Vibrational levels v = 0 to 5 of ³⁴S²H⁺

The ³Σ⁻ state of ³⁴S²H⁺, not rotating and with electron spin ignored, is modelled in cm⁻¹ on the whole line by

H = −28.73 d²/dx² + V, V = 29380y² + 400y³ + 1600y⁴ + 900y⁵ + 600y⁶, y = 1 − e⁻ˣ < 1.

Here x = 1.8(r − 1.363) for a bond length r in Å, and the reduced mass 1.9014 u gives the kinetic coefficient K = 28.73. V was fitted to CCSD(T)/def2-TZVPP energies from 1.09 to 1.94 Å (rms error 1 cm⁻¹ about its unrounded minimum) and made to keep a single well outside that range; the rounded numbers define H.

Enclose the eigenvalues E₀ < … < E₅. Could a single Morse curve have these 6 levels? All claims are about this model, not about experiment.

Bounds, including derived ones and any figure marked "at least", are rounded outwards (lower ones down, upper ones up). Unless stated otherwise, widths and differences come from the printed numbers.

A lower bound on E₅ from a trial function needs one on E₆ first. The Morse curve M = 30000(y + 0.002)² − 73 lies under V, since V − M ≈ 72.88 − 120y − 620y² + 400y³ + 1600y⁴ + 900y⁵ + 600y⁶ is never negative for y ≤ 1 (Sturm's theorem). Its levels, 1860.485(v + ½) − 28.73(v + ½)² − 73, are lower bounds by the min–max principle: E₀ ≥ 850.0, E₁ ≥ 2653.0, E₂ ≥ 4398.6, E₃ ≥ 6086.7, E₄ ≥ 7717.3, E₅ ≥ 9290.5 and E₆ ≥ 10806.3.

As trial functions take φ_v = exp(−(31.86 − v)x − 32.3e⁻ˣ) L_v^(63.72 − 2v)(64.6e⁻ˣ), with L a Laguerre polynomial. They are the eigenfunctions of a Morse curve close to 29974(y + 0.00186)², and their mean energies ε and variances σ² are rational. Kato's inequalities, ε − σ²/(β − ε) ≤ E_v ≤ ε + σ²/(ε − α) for E_(v−1) ≤ α < ε < β ≤ E_(v+1), pass each level's best bound so far to its neighbour. Going down, the first step is 9335.703 − 1436/(10806.3 − 9335.703) for E₅. Going up from E₀ ≤ 912.94, the first step is 2698.975 + 531.9/1786.035 for E₁.

v | ε | σ² | lower | upper
0 | 912.938 | 234.8 | 912.80 | 912.94
1 | 2698.975 | 531.9 | 2698.66 | 2699.28
2 | 4433.927 | 636.3 | 4433.54 | 4434.30
3 | 6118.165 | 574.4 | 6117.81 | 6118.51
4 | 7752.004 | 653.1 | 7751.59 | 7752.41
5 | 9335.703 | 1436 | 9334.72 | 9336.61

Lehmann's method uses all functions at once: if (H − λ)(H − 10806.3) is negative on a j-dimensional space, at least j levels lie between λ and 10806.3, and as at most 6 lie below that, E_(6−j) > λ. Take exp(−(26.86 + k)x − 32.3e⁻ˣ) for k = 0, …, N − 1, which span φ₀ to φ₅ at N = 6. With Ritz values from above, the widths, in parts per million of the fundamental (1786 cm⁻¹), are as follows. The first row is the table above, and the others are taken before rounding. Only the first row's time includes optimizing the exponents.

functions | E₀ | E₁ | E₂ | E₃ | E₄ | E₅ | time
one each | 78 | 350 | 430 | 390 | 460 | 1100 | 600 ms
N = 6 | 0.010 | 0.078 | 2.9 | 36 | 89 | 470 | 10 ms
N = 10 | <0.001 | <0.001 | <0.001 | 0.0084 | 0.078 | 62 | 10 ms
N = 14 | <0.001 | <0.001 | <0.001 | <0.001 | <0.001 | 0.010 | 20 ms

Combining the same 6 functions divides the width by 7800 for E₀, and by 2.3 for E₅. For v = 2 and 3, ε is provably below E_v (by up to 0.029), so the mean alone would have been a false upper bound. The best of these enclosures for ³⁴S²H⁺, rounded outwards, are:

v | E_v | E_v − 2E_(v−1) + E_(v−2)
0 | [912.8290, 912.8291] | –
1 | [2698.9048, 2698.9049] | –
2 | [4433.9301, 4433.9302] | [−51.0507, −51.0503]
3 | [6118.1943, 6118.1944] | [−50.7613, −50.7609]
4 | [7751.9224, 7751.9225] | [−50.5363, −50.5359]
5 | [9335.2805, 9335.2806] | [−50.3702, −50.3698]

A Morse spectrum has equal second differences, so these levels are not one. Extrapolating it from the lowest three gives 10E₂ − 15E₁ + 6E₀ for v = 5. That lies in [9332.7015, 9332.7046], and is too low by at least 2.5 cm⁻¹.

Gaps and ratios use the printed bounds unless stated. Intermediate decimals and uncertified values are each rounded from full precision.